Cutting planes from counting electrons and coupling spins: 7 electrons in 7 orbitals of CH₂=CHCH₂···H···F with H1 1.49 Å from C2 and 1.05 Å from F

The reacting complex CH₂=CHCH₂···H···F, with H1 1.49 Å from C2 and 1.05 Å from F, in a straight line. Bond lengths in Å: C3–C4 1.32; C3–H7 1.08. We keep 7 electrons in 7 localized ROHF/6-31G* orbitals of the doublet, and freeze the other 26. Filled in the mean field: 1 = σ(H1–F), 2 = σ(C3–H7), 3 = π(C3–C4). Half filled: 4 = sp(C2). Empty: 5 = π*(C3–C4), 6 = σ*(C2–H1–F), 7 = σ*(C3–H7).

H = Σ h_pq E_pq + ½ Σ (pq|rs)(E_pq E_rs − δ_qr E_ps), where E_pq = a_p†a_q + b_p†b_q, and a and b annihilate up and down electrons. Our bounds are for this finite model, defined by these rounded integrals, with h_pq = h_qp, (pq|rs) = (qp|rs) = (rs|pq) and all others zero. Repulsion integrals under 10 were replaced by their mean field. All energies are in millihartree.
h11 = −2788, h22 = −2728, h33 = −2170, h44 = −2099, h55 = −1877, h66 = −1708, h77 = −1805, h12 = −4, h13 = −55, h14 = −7, h16 = 13, h23 = −3, h24 = 13, h27 = −170, h34 = −79, h35 = −294, h36 = 16, h45 = 39, h46 = 77, h56 = −31, h57 = 2, h67 = −24
(11|11) = 837, (11|22) = 177, (11|33) = 169, (11|44) = 366, (11|55) = 165, (11|66) = 657, (11|77) = 174, (22|22) = 701, (22|33) = 371, (22|44) = 248, (22|55) = 402, (22|66) = 201, (22|77) = 649, (33|33) = 438, (33|44) = 263, (33|55) = 454, (33|66) = 197, (33|77) = 371, (44|44) = 495, (44|55) = 261, (44|66) = 429, (44|77) = 247, (55|55) = 498, (55|66) = 193, (55|77) = 403, (66|66) = 640, (66|77) = 199, (77|77) = 652
(14|14) = 63, (16|16) = 157, (23|23) = 17, (25|25) = 25, (27|27) = 158, (34|34) = 33, (35|35) = 125, (37|37) = 12, (45|45) = 22, (46|46) = 84, (57|57) = 19
(11|14) = −124, (11|16) = 75, (11|34) = 41, (11|35) = 18, (11|36) = −18, (11|45) = −30, (11|46) = −136, (22|14) = 21, (22|16) = −12, (22|24) = −16, (22|34) = −15, (22|35) = 113, (22|46) = 26, (33|14) = 25, (33|16) = −11, (33|27) = 75, (33|34) = −39, (33|35) = 18, (33|45) = 21, (33|46) = 34, (44|13) = 15, (44|14) = 40, (44|16) = −19, (44|27) = 32, (44|34) = 65, (44|35) = 23, (44|36) = 18, (44|45) = −49, (44|46) = 61, (44|47) = −10, (44|56) = −16, (55|13) = −10, (55|14) = 25, (55|16) = −10, (55|27) = 90, (55|34) = −45, (55|35) = 16, (55|45) = 27, (55|46) = 35, (66|13) = 16, (66|14) = −33, (66|16) = −33, (66|27) = 15, (66|34) = 57, (66|35) = 23, (66|45) = −41, (66|46) = −71, (77|14) = 21, (77|16) = −11, (77|24) = −14, (77|34) = −15, (77|35) = 111, (77|46) = 27
(13|16) = −10, (14|16) = −74, (14|46) = 48, (16|46) = −20, (23|25) = 20, (23|37) = 12, (23|57) = 15, (25|37) = 14, (25|57) = 19, (27|35) = 38, (34|35) = 21, (34|45) = −22, (34|46) = 13, (35|45) = −31, (36|46) = 17, (37|57) = 14, (45|46) = −10, (46|56) = −10

How far can a lower bound on the energy E of the lowest doublet be raised by linear inequalities that can be derived by hand, with no new matrix conditions? The variational 2-RDM (two-electron reduced density matrix) lower bound, or bootstrap, is a semidefinite program. Its unknowns are the one- and two-body moments (expectation values), and it minimizes ⟨H⟩ under conditions that the true state meets. The moments that it finds, the minimizer, need not be those of any state. They can be taken real, and averaged over spin rotations. For an open shell, averaging over rotations makes the program smaller but the bound weaker. We start with the sum rules ⟨N⟩ = 7, ⟨E_pq N⟩ = 7⟨E_pq⟩ and ⟨S²⟩ = ¾, and with ⟨O†O⟩ ≥ 0 for every O that removes two electrons (the P condition), adds two (Q) or moves one (G). At each step we try several further conditions, and keep the cheapest that gains at least three quarters as much as the best.

For orbital 1, say, α1 = a1†a1, β1 = b1†b1, α1′ = 1 − α1, n1 = E11, m1 = 2 − n1, q1 = n1 − 1, S1 is its spin, and z1, s1 and d1 project on zero, single and double occupation. A configuration lists the number of electrons in each orbital. The upper bound comes from a trial state, here the lowest doublet eigenvector, at −11065.188. Its main configurations, with their weights rounded down, are 2221000 93.6%, 2201200 2.7%, 2211100 0.99%, 2021002 0.70%, 0221020 0.51%, 1221010 0.32%. Numbers are computed in floating point unless they are called proved. Proved bounds are rounded outwards. Unproved energies and gains can be off by 1 in their last digit, as we round them so that they add up. Working uses the printed numbers, an expectation value given without working uses the unrounded moments, and a 0 may be a small number rounded.

Step 1. P, Q and G give −11072.686, which leaves a gap of 7.498. We show a few of the moments, rounded, in units of 10⁻⁴. We mostly pick ones that differ a lot from the trial state's, or that a test below depends on.
moment | meaning | trial state | minimizer
d6 | σ*(C2–H1–F) doubly occupied | 56 | 98
s4 | sp(C2) singly occupied | 9925 | 9818
n5n6 | electrons in π*(C3–C4) times electrons in σ*(C2–H1–F) | 13 | 226
S1·S4 | spin correlation of σ(H1–F) and sp(C2) | −11 | −57
S4·S5 | spin correlation of sp(C2) and π*(C3–C4) | −49 | −3
S4·S7 | spin correlation of sp(C2) and σ*(C3–H7) | 0 | 40
E61 | an electron from σ(H1–F) to σ*(C2–H1–F) | −130 | −127
Against the trial state, the minimizer changes the terms of H that move no electrons by +11.85. Among the others, it saves most on moving an electron from σ(H1–F) to σ*(C2–H1–F) (−2.31), then a pair from π(C3–C4) to π*(C3–C4) (−2.21), then two electrons from σ(C3–H7) and π(C3–C4) to π*(C3–C4) and σ*(C3–H7) (−2.14).

To find the numbered tests, we scan thousands of simple inequalities at the minimizer, and pick a few that it breaks, favouring short ones with a large estimated gain. For contrast, we sometimes add one that it meets.

(1) Let T = S5 + S7, the spin of π*(C3–C4) and σ*(C3–H7), and R = S − T. They must couple to spin ½, so T·S = ½(S² + T² − R²) is 0 if T² = 0, and otherwise has these ranges: T² = ¾, −¼ to ¾; T² = 2, −½ to 1. So T² − T·S ≥ 0.
⟨T·R⟩ = ⟨S1·S5 + S2·S5 + S3·S5 + S4·S5 + S5·S6 + S1·S7 + S2·S7 + S3·S7 + S4·S7 + S6·S7⟩ = 5 + 12 + 26 + (−3) + 1 + 0 + (−7) + 14 + 40 + (−1) = 87
With T·S = T² + T·R, ⟨T² − T·S⟩ = ⟨−T·R⟩ = −87, which is impossible. The trial state gives 28.2. Mixing in 87/115.2 ≈ 76% of the trial state would repair it, so alone it can close at most that much of the gap.

(2) Let T = S1 + S4 + S6, the spin of σ(H1–F), sp(C2) and σ*(C2–H1–F), and X = s4 − s1 − s6. If just 4 is singly occupied, X = 1 and a spin is left over, so T² ≥ ¾. Otherwise X ≤ 0. So T² ≥ ¾X.
⟨T² − ¾X⟩ = ⟨(3/2) s1 + (3/2) s6 + 2 S1·S4 + 2 S1·S6 + 2 S4·S6⟩ = (3/2)(27) + (3/2)(5) + 2(−57) + 2(3) + 2(−56) = −172, which is impossible. The trial state gives 94. So alone it can close at most 172/266 ≈ 65% of the gap.

(3) X = α4 + α6 − β6 takes integer values, so X(X − 1) ≥ 0.
⟨½X(X − 1)⟩ = ⟨β6 + α4α6 − α4β6 − α6β6⟩ = 100 + 14 − 52 − 98 = −36, which is impossible. The trial state gives 12.3. So alone it can close at most 36/48.3 ≈ 75% of the gap.

A condition's cost is its number of Lagrange multipliers: one for an equation or inequality, and r(r + 1)/2 for each spin block with r rows, which makes 3724 for P, Q and G. Its gain is the rise in the bound when we add it and solve again.
condition | cost | gain
(1) alone | 1 | 0.180
(2) alone | 1 | 0.346
(3) alone | 1 | 0.729
(1) for every choice of orbitals | 21 | 0.533
(3) for every choice of orbitals | 42 | 0.818
(2) for every choice of orbitals | 105 | 0.351
We keep (3) alone, and the gap falls to 6.769.

Step 2.
moment | meaning | trial state | minimizer
s4 | sp(C2) singly occupied | 9925 | 9827
z2 | σ(C3–H7) empty | 76 | 94
n5n6 | electrons in π*(C3–C4) times electrons in σ*(C2–H1–F) | 13 | 192
S2·S4 | spin correlation of σ(C3–H7) and sp(C2) | −1 | 43
E61² | a pair from σ(H1–F) to σ*(C2–H1–F) | −1462 | −1595

(4) An orbital that is empty or doubly occupied acts as a spin ½ (Anderson's pseudospin), which adding a pair flips. W = ¼[(n3 − 1)(n4 − 1) − (E34² + E43²)] is a product of the pseudospins of π(C3–C4) and sp(C2). It is ¼ or −¾ if neither is singly occupied, and otherwise 0. So W ≤ ¼(1 − s4).
⟨¼(1 − s4) − W⟩ = ⟨¼ − ¼ q4 − ¼ s4 + ¼ m3q4 + ½ E43²⟩ = 2500 − ¼(36) − ¼(9827) + ¼(72) + ½(−77) = 13.75, so it holds. The trial state gives 28.4.

(5) W = S2·S3 − S2·S5 vanishes unless σ(C3–H7) has an unpaired electron. If only orbital 3 has one too, W ≥ −¾, and if only 5 has, W ≥ −¼. If both have, W is 0 in the quartet and ±½√3 in the doublets. So, rounding down, W ≥ −⅞ s2.
⟨⅞ s2 + S2·S3 − S2·S5⟩ = ⅞(8) + (−8) − 12 = −13, which is impossible. The trial state gives 1.1.

(6) The spin of sp(C2) can couple to σ(C3–H7) only while that holds one electron, and S2·S4 is −¾ in a singlet and ¼ in a triplet. So S2·S4 ≤ ¼ s2.
⟨¼ s2 − S2·S4⟩ = ¼(8) − 43 = −41, which is impossible. The trial state gives 5.9.

(7) X = α2′ + α4 + α6 − α1′ − β2′ takes integer values, so X(X − 1) ≥ 0.
⟨½X(X − 1)⟩ = ⟨α1′ + β2′ − α1′α2′ + α1′β2′ − α1′α4 − α1′α6 − α2′β2′ + α2′α4 − β2′α4 + α2′α6 − β2′α6 + α4α6⟩ = 105 + 98 − 13 + 13 − 77 − 88 − 94 + 38 − 66 + 12 − 14 + 35 = −51, which is impossible. The trial state gives 11. So alone it can close at most 51/62 ≈ 82% of the gap.

condition | cost | gain
(5) alone | 1 | 0.100
(6) alone | 1 | 0.079
(7) alone | 1 | 0.157
(5), (6) and (7) | 3 | 0.255
(1) for every choice of orbitals | 21 | 0.282
(4) for every choice of orbitals | 42 | 0.000
(6) for every choice of orbitals | 42 | 0.286
(2) for every choice of orbitals | 105 | 0.053
(5) for every choice of orbitals | 210 | 0.383
We keep (5) for every choice of orbitals, and the gap falls to 6.386.

Step 3.
moment | meaning | trial state | minimizer
m1n6 | holes in σ(H1–F) times electrons in σ*(C2–H1–F) | 290 | 362
m3n6 | holes in π(C3–C4) times electrons in σ*(C2–H1–F) | 16 | 171
n5n6 | electrons in π*(C3–C4) times electrons in σ*(C2–H1–F) | 13 | 193
q4n6 | excess electrons in sp(C2) times electrons in σ*(C2–H1–F) | 14 | −34
E61² | a pair from σ(H1–F) to σ*(C2–H1–F) | −1462 | −1611

(8) X = α4 + α6 − α1′ takes integer values, so X(X − 1) ≥ 0.
⟨½X(X − 1)⟩ = ⟨α1′ − α1′α4 − α1′α6 + α4α6⟩ = 107 − 63 − 89 + 34 = −11, which is impossible. The trial state gives 0.8.

condition | cost | gain
(8) alone | 1 | 0.144
(1) for every choice of orbitals | 21 | 0.059
(8) for every choice of orbitals | 35 | 0.186
(6) for every choice of orbitals | 42 | 0.015
The last addition has cut the gain of (6) for every choice of orbitals from 0.286 to 0.015. We keep (8) alone, and the gap falls to 6.242.

Step 4.
moment | meaning | trial state | minimizer
m1n6 | holes in σ(H1–F) times electrons in σ*(C2–H1–F) | 290 | 362
m1q4 | holes in σ(H1–F) times excess electrons in sp(C2) | 40 | 6
m3n6 | holes in π(C3–C4) times electrons in σ*(C2–H1–F) | 16 | 172
n5n6 | electrons in π*(C3–C4) times electrons in σ*(C2–H1–F) | 13 | 193
E61² | a pair from σ(H1–F) to σ*(C2–H1–F) | −1462 | −1632
Against the trial state, the minimizer changes the terms of H that move no electrons by +9.46. Among the others, it saves most on moving a pair from σ(H1–F) to σ*(C2–H1–F) (−2.66), then a pair from π(C3–C4) to π*(C3–C4) (−2.03), then an electron from π(C3–C4) to π*(C3–C4) (−1.79).

(9) Let F be the part of H on σ(H1–F), sp(C2) and σ*(C2–H1–F), with the mean field of electrons outside (2 in orbital 2, 2 in orbital 3), which makes h11 = −2096, h44 = −1110, h66 = −912, h14 = 85, h16 = −33 and h46 = 197.
Diagonalizing it for each number of electrons and spin that can occur there, and rounding down to eighths, shows that F is at least: (0, 0) 0, (1, ½) −2105.5, (2, 0) −3387.5, (2, 1) −2949.25, (3, ½) −3814.5, (3, 3/2) −2970, (4, 0) −3767.75, (4, 1) −3208.5, (5, ½) −2728.5, (6, 0) −1064.
With X = n1 + n4 + n6 − 3 and T = S1 + S4 + S6, it follows that F ≥ L = −3909.75 − 190 X + 332 X² + 127 T². This is a subsystem constraint.
As plain numbers, the minimizer has ⟨F⟩ = −3812.89, ⟨X⟩ = 0.0028, ⟨X²⟩ = 0.0112 and ⟨T²⟩ = 0.7416, so ⟨F − L⟩ = −3812.89 + 3909.75 + 190(0.0028) − 332(0.0112) − 127(0.7416) ≈ −0.51, which is impossible. The trial state gives 0.44. So alone it can close at most 0.51/0.95 ≈ 54% of the gap.

(10) X = β4 + β6 − α1′ takes integer values, so X(X − 1) ≥ 0.
⟨½X(X − 1)⟩ = ⟨α1′ − α1′β4 − α1′β6 + β4β6⟩ = 107 − 55 − 92 + 36 = −4, which is impossible. The trial state gives 3.3. So alone it can close at most 4/7.3 ≈ 55% of the gap.

condition | cost | gain
(9) alone | 1 | 0.066
(10) alone | 1 | 0.025
(9) and (10) | 2 | 0.101
(1) for every choice of orbitals | 21 | 0.039
(6) for every choice of orbitals | 42 | 0.007
(10) for every choice of orbitals | 105 | 0.070
We keep (9) and (10), and the gap falls to 6.141.

In one more step we solve with 4 conditions, but the one that we would keep narrows the gap by under 1%. We stop without it.

Erdahl's T1 condition is ⟨O†O + OO†⟩ ≥ 0 for any sum O of products of three annihilators. The three-body terms cancel. T2 is like T1, but for products of a creator followed by two annihilators. T2′ extends T2 by letting each of its two squares add its own single annihilators, on any of the same orbitals, to O.
These four additions cost 214, and close 18% of the gap. Leaving out each addition in turn would lose 0.000, 0.266, 0.243 and 0.101. So (3) could now be dropped. For comparison, P, Q and G would leave 0.992 with all of T1 at a cost of 6958, or 0.081 with all of T2′ at a cost of 74781. On top of all of T2′, our inequalities would add next to nothing.

For the member of the multiplet with Sz = S, which S₊ annihilates, instead of the average over rotations, P, Q and G alone would cost 10675 and leave an energy gap of 2.747.

For the conditions that we kept, the Lagrange multipliers write H as a constant plus terms with nonnegative expectation values (a sum-of-squares certificate, too long to print). Rounding them and the trial state, checking in exact arithmetic and rounding the result outwards proves −11071.330 ≤ E ≤ −11065.188.
Evaluating the certificate in the trial state shows where the remaining gap is, rounded so as to add up: 1.613 in P, 0.585 in Q, 3.473 in G, 0.284 in (5) for every choice of orbitals, 0.031 in (8) and 0.155 in (9) and (10). The other condition has under 0.001.